Which excitation classes a density-matrix bound needs: HGeN with N–Ge–H at 105°, (6e, 5o)

The model geometry is linear, with these bond lengths in Å: Ge–N 1.63; Ge–H 1.52. From there the angle N–Ge–H is set to 105°. H is the Coulomb Hamiltonian of 6 electrons in the 5 natural orbitals of a ¹A′ CASSCF/cc-pVDZ solution, with 17 inner orbitals (13 a′, 4 a″) kept full. This finite model is defined by its integrals in double precision, and its lower bounds say nothing about the continuum.

Orbitals (Cs labels; main atomic weights):
1 (a′): on N; N 2s 73%, N 2p 15%
2 (a″): π(Ge–N); N 2p 61%, Ge 4p 38%
3 (a′): in-plane π(Ge–N); Ge 4p 40%, N 2p 36%
4 (a′): in-plane π*(Ge–N); N 2p 61%, Ge 4p 23%
5 (a″): π*(Ge–N); Ge 4p 61%, N 2p 38%

The determinant Φ with occupations |22200⟩ lies at −2130.1752 hartree. E is H's lowest singlet eigenvalue, in millihartree (mEh) from there, and −E will be called the correlation energy. If operators are sorted by whether each index is filled or empty in Φ, which classes tighten the lower bound?

Energy bounds are rounded outwards (lower ones down, upper ones up). The gaps and percentages that follow come from the printed numbers.

⟨H⟩ is linear in the one- and two-electron density matrices (the moments), so its minimum under conditions that every state obeys is a lower bound, here certified in interval arithmetic. The minimizing moments are called the optimum. With annihilators a, occupations n = a†a and their total N, ⟨B†B⟩ ≥ 0 for any linear combination B of monomials aa (D), a†a† (Q) or a†a (G). For aaa (T1) or a†aa (T2), the three-electron terms cancel in ⟨B†B + BB†⟩ ≥ 0. The moments are spin-invariant, and obey the sum rules ⟨X(N − 6)⟩ = ⟨XS_z⟩ = 0 for X = 1 or a†a.

Full CI (28 ¹A′ functions) gives a state Ψ with the leading weights |22200⟩ 0.842, |22020⟩ 0.063, |21111⟩ 0.046, |20202⟩ 0.029, |20022⟩ 0.0098, |02220⟩ 0.0025 and occupations 1.993, 1.868, 1.799, 0.207, 0.133. Ψ proves E ≤ −113.378 and is numerically exact, so a lower bound's gap to that is its own slack. DQG gives E ≥ −120.83 in 0.09 s, a gap of 7.452 mEh, or 6.6% of the correlation energy.

Write o for an annihilator on the filled orbitals 1, 2 and 3, and v for one on the empty 4 and 5. The column Φ has ⟨B†B⟩, or ⟨B†B + BB†⟩, in Φ for a monomial B on distinct spin orbitals. Moments are uncertified. Barring one class of monomials from the B of DQG gives:
class | monomials | Φ | E ≥ without it | factor on the gap
oo (D) | C(6,2) = 15 | 1 | −122.01 | ×1.16
ov (D) | 6×4 = 24 | 0 | −120.91 | ×1.01
vv (D) | C(4,2) = 6 | 0 | −122.01 | ×1.16
o†o† (Q) | C(6,2) = 15 | 0 | −137.5 | ×3.24
o†v† (Q) | 6×4 = 24 | 0 | −126.72 | ×1.79
v†v† (Q) | C(4,2) = 6 | 1 | −134.8 | ×2.87
o†o (G) | 6×6 = 36 | 0 | −127.18 | ×1.85
o†v (G) | 6×4 = 24 | 0 | −401 | ×38.6
v†o (G) | 4×6 = 24 | 1 | −399 | ×38.3
v†v (G) | 4×4 = 16 | 0 | −124.19 | ×1.45

Without vv, the optimum violates D, for example on orbitals 2 [π(Ge–N)] and 5 [π*(Ge–N)]. Take B₁ = a₂↓a₂↑ and B₂ = a₅↓a₅↑.
rounded mean of | Ψ | optimum
B₁†B₁ = n₂↑n₂↓ | 0.910 | 0.906
B₂†B₂ = n₅↑n₅↓ | 0.042 | 0.041
B₁†B₂ = a†₂↑a†₂↓a₅↓a₅↑ | −0.182 | −0.208
In the last column the cross term's size exceeds the Cauchy–Schwarz limit √(0.906×0.041) = 0.193. For B = B₁ + 4B₂, ⟨B†B⟩ = 0.906 + 16×0.041 − 8×0.208 = −0.102, against 0.126 in Ψ.

Without o†o†, the optimum violates Q, for example on orbitals 1 [on N], 3 [in-plane π(Ge–N)] and 4 [in-plane π*(Ge–N)]. Take B₁ = a†₄↑a†₄↓, B₂ = a†₃↑a†₃↓ and B₃ = a†₁↑a†₁↓.
rounded mean of | Ψ | optimum
B₁†B₁ = (1−n₄↑)(1−n₄↓) = 1 − n₄↑ − n₄↓ + n₄↑n₄↓ | 0.873 | 0.856
B₂†B₂ = (1−n₃↑)(1−n₃↓) = 1 − n₃↑ − n₃↓ + n₃↑n₃↓ | 0.077 | 0.066
B₃†B₃ = (1−n₁↑)(1−n₁↓) = 1 − n₁↑ − n₁↓ + n₁↑n₁↓ | 0.004 | 0.012
B₁†B₂ = a₄↓a₄↑a†₃↑a†₃↓ = a†₃↑a†₃↓a₄↓a₄↑ | −0.247 | −0.272
B₁†B₃ = a₄↓a₄↑a†₁↑a†₁↓ = a†₁↑a†₁↓a₄↓a₄↑ | −0.048 | −0.115
B₂†B₃ = a₃↓a₃↑a†₁↑a†₁↓ = a†₁↑a†₁↓a₃↓a₃↑ | 0.014 | −0.026
For B = B₁ + 2B₂ + 2B₃, the last column gives ⟨B†B⟩ = 0.856 + 4×0.066 + 4×0.012 − 4×0.272 − 4×0.115 − 8×0.026 = −0.588, against 0.129 in Ψ.

Without o†v, the optimum violates G, for example on orbitals 2 [π(Ge–N)], 3 [in-plane π(Ge–N)], 4 [in-plane π*(Ge–N)] and 5 [π*(Ge–N)]. Take B₁ = a†₅↓a₂↓, B₂ = a†₃↓a₄↓ and B₃ = a†₂↑a₅↑.
rounded mean of | Ψ | optimum
B₁†B₁ = n₂↓(1−n₅↓) = n₂↓ − n₂↓n₅↓ | 0.925 | 0.751
B₂†B₂ = (1−n₃↓)n₄↓ = n₄↓ − n₃↓n₄↓ | 0.093 | 0.252
B₃†B₃ = (1−n₂↑)n₅↑ = n₅↑ − n₂↑n₅↑ | 0.058 | 0.249
B₁†B₂ = a†₂↓a₅↓a†₃↓a₄↓ = −a†₂↓a†₃↓a₅↓a₄↓ | −0.044 | −0.425
B₁†B₃ = a†₂↓a₅↓a†₂↑a₅↑ = a†₂↑a†₂↓a₅↓a₅↑ | −0.182 | −0.424
B₂†B₃ = a†₄↓a₃↓a†₂↑a₅↑ = −a†₂↑a†₄↓a₅↑a₃↓ | 0.018 | −0.005
For B = B₁ + B₂ + B₃, the last column gives ⟨B†B⟩ = 0.751 + 0.252 + 0.249 − 2×0.425 − 2×0.424 − 2×0.005 = −0.456, against 0.660 in Ψ.

Now add one three-index class to DQG. An eigenvalue is the least value of a condition's mean square over B with coefficients of norm 1, here at the DQG optimum (– if above −10⁻⁵).
class | monomials | Φ | eigenvalue | E ≥ | gap closed
ooo (T1) | C(6,3) = 20 | 1 | – | −120.83 | 0%
oov (T1) | C(6,2)×4 = 60 | 0 | −0.014 | −118.19 | 35%
ovv (T1) | 6×C(4,2) = 36 | 0 | −0.015 | −118.71 | 28%
vvv (T1) | C(4,3) = 4 | 1 | – | −120.83 | 0%
o†oo (T2) | 6×C(6,2) = 90 | 0 | −0.0026 | −120.59 | 3.2%
o†ov (T2) | 6×6×4 = 144 | 0 | −0.021 | −117.95 | 39%
o†vv (T2) | 6×C(4,2) = 36 | 1 | – | −120.83 | 0%
v†oo (T2) | 4×C(6,2) = 60 | 1 | – | −120.83 | 0%
v†ov (T2) | 4×6×4 = 96 | 0 | −0.019 | −118.08 | 37%
v†vv (T2) | 4×C(4,2) = 24 | 0 | – | −120.83 | 0%

Within o†ov, the DQG optimum violates T2, for example on orbitals 2 [π(Ge–N)], 3 [in-plane π(Ge–N)] and 5 [π*(Ge–N)]. Take B₁ = a†₃↑a₅↑a₂↑ and B₂ = a†₃↓a₅↓a₂↑ (braces are anticommutators).
rounded mean of | Ψ | DQG
{B₁†, B₁} = n₂↑(1−n₃↑)n₅↑ + (1−n₂↑)n₃↑(1−n₅↑) = n₃↑ − n₂↑n₃↑ + n₂↑n₅↑ − n₃↑n₅↑ | 0.016 | 0.009
{B₂†, B₂} = n₂↑(1−n₃↓)n₅↓ + (1−n₂↑)n₃↓(1−n₅↓) | 0.009 | 0.003
{B₁†, B₂} = −[n₂↑ + (1−n₂↑)]a†₃↓a†₅↑a₅↓a₃↑ = −a†₃↓a†₅↑a₅↓a₃↑ | −0.007 | −0.013
In the last column the cross term's size exceeds the Cauchy–Schwarz limit √(0.009×0.003) = 0.005. For B = B₁ + B₂, ⟨B†B + BB†⟩ = 0.009 + 0.003 − 2×0.013 = −0.014, against 0.011 in Ψ. Alone, this 2×2 block gives E ≥ −120.41, closing 5.6% of the gap.

Two classes in the same B also bring their cross terms. The best six of the 21 pairs within T1 or T2:
pair | their separate shares | E ≥ | gap closed
o†ov with v†ov | 39% and 37% | −117.18 | 49%
o†oo with o†ov | 3.2% and 39% | −117.55 | 44%
o†oo with v†ov | 3.2% and 37% | −117.62 | 43%
oov with ovv | 35% and 28% | −117.62 | 43%
o†ov with v†oo | 39% and 0% | −117.68 | 42%
o†ov with v†vv | 39% and 0% | −117.90 | 39%

Across o†ov and v†ov, the DQG optimum violates T2, for example on orbitals 2 [π(Ge–N)], 3 [in-plane π(Ge–N)], 4 [in-plane π*(Ge–N)] and 5 [π*(Ge–N)]. Take B₁ = a†₄↓a₄↑a₃↓, B₂ = a†₃↑a₅↑a₂↑ and B₃ = a†₄↓a₅↑a₂↓, with {B₁†, B₂} = 0.
rounded mean of | Ψ | DQG
{B₁†, B₁} = n₃↓n₄↑(1−n₄↓) + (1−n₃↓)(1−n₄↑)n₄↓ = n₄↓ + n₃↓n₄↑ − n₃↓n₄↓ − n₄↑n₄↓ | 0.0350 | 0.0304
{B₂†, B₂} = n₂↑(1−n₃↑)n₅↑ + (1−n₂↑)n₃↑(1−n₅↑) | 0.0157 | 0.0092
{B₃†, B₃} = n₂↓(1−n₄↓)n₅↑ + (1−n₂↓)n₄↓(1−n₅↑) | 0.0092 | 0.0042
{B₁†, B₃} = [(1−n₄↓) + n₄↓]a†₃↓a†₄↑a₅↑a₂↓ = a†₃↓a†₄↑a₅↑a₂↓ | −0.0096 | −0.0114
{B₂†, B₃} = −[n₅↑ + (1−n₅↑)]a†₂↑a†₄↓a₃↑a₂↓ = −a†₂↑a†₄↓a₃↑a₂↓ | −0.0024 | −0.0042
For B = B₁ + B₂ + 2B₃, the last column gives ⟨B†B + BB†⟩ = 0.0304 + 0.0092 + 4×0.0042 − 4×0.0114 − 4×0.0042 = −0.0060, against 0.0395 in Ψ. Alone, this 3×3 block gives E ≥ −120.80, closing 0.4% of the gap.

Across o†oo and o†ov, the DQG optimum violates T2, for example on orbitals 2 [π(Ge–N)], 3 [in-plane π(Ge–N)] and 5 [π*(Ge–N)]. Take B₁ = a†₂↓a₅↓a₃↑, B₂ = a†₃↓a₂↓a₂↑ and B₃ = a†₃↓a₅↓a₂↑, with {B₁†, B₂} = 0.
rounded mean of | Ψ | DQG
{B₁†, B₁} = (1−n₂↓)n₃↑n₅↓ + n₂↓(1−n₃↑)(1−n₅↓) = n₂↓ − n₂↓n₃↑ − n₂↓n₅↓ + n₃↑n₅↓ | 0.097690 | 0.107314
{B₂†, B₂} = n₂↑n₂↓(1−n₃↓) + (1−n₂↑)(1−n₂↓)n₃↓ | 0.095965 | 0.103325
{B₃†, B₃} = n₂↑(1−n₃↓)n₅↓ + (1−n₂↑)n₃↓(1−n₅↓) | 0.008524 | 0.003397
{B₁†, B₃} = −[n₅↓ + (1−n₅↓)]a†₃↑a†₃↓a₂↓a₂↑ = −a†₃↑a†₃↓a₂↓a₂↑ | −0.016973 | −0.014982
{B₂†, B₃} = [n₂↑(1−n₃↓) − (1−n₂↑)n₃↓]a†₂↓a₅↓ = (n₂↑ − n₃↓)a†₂↓a₅↓ | −0.009223 | −0.011777
For B = 4B₁ + 3B₂ + 27B₃, the last column gives ⟨B†B + BB†⟩ = 16×0.107314 + 9×0.103325 + 729×0.003397 − 216×0.014982 − 162×0.011777 = −0.020624, against 3.480427 in Ψ. Alone, this 3×3 block gains next to nothing.

From the best pair, classes are added according to the eigenvalue that they expose at the last optimum.
added | eigenvalue | spin-adapted operators | E ≥ | gap over −E | DQG gap closed | seconds
o†ov, v†ov | −0.022 | 90 | −117.18 | 3.4% | 49% | 0.1
v†oo | −0.0081 | 114 | −116.16 | 2.5% | 63% | 0.1
v†vv | −0.0017 | 124 | −115.76 | 2.1% | 68% | 0.1
o†vv | −0.0020 | 139 | −115.051 | 1.5% | 78% | 0.2
o†oo | −0.0011 | 175 | −114.431 | 0.93% | 86% | 0.2
ooo, oov, ovv, vvv | not calculated | 225 | −114.431 | 0.93% | 86% | 0.2

With 40% of the operators, o†ov and v†ov bring 57% of what all of T1 and T2 bring.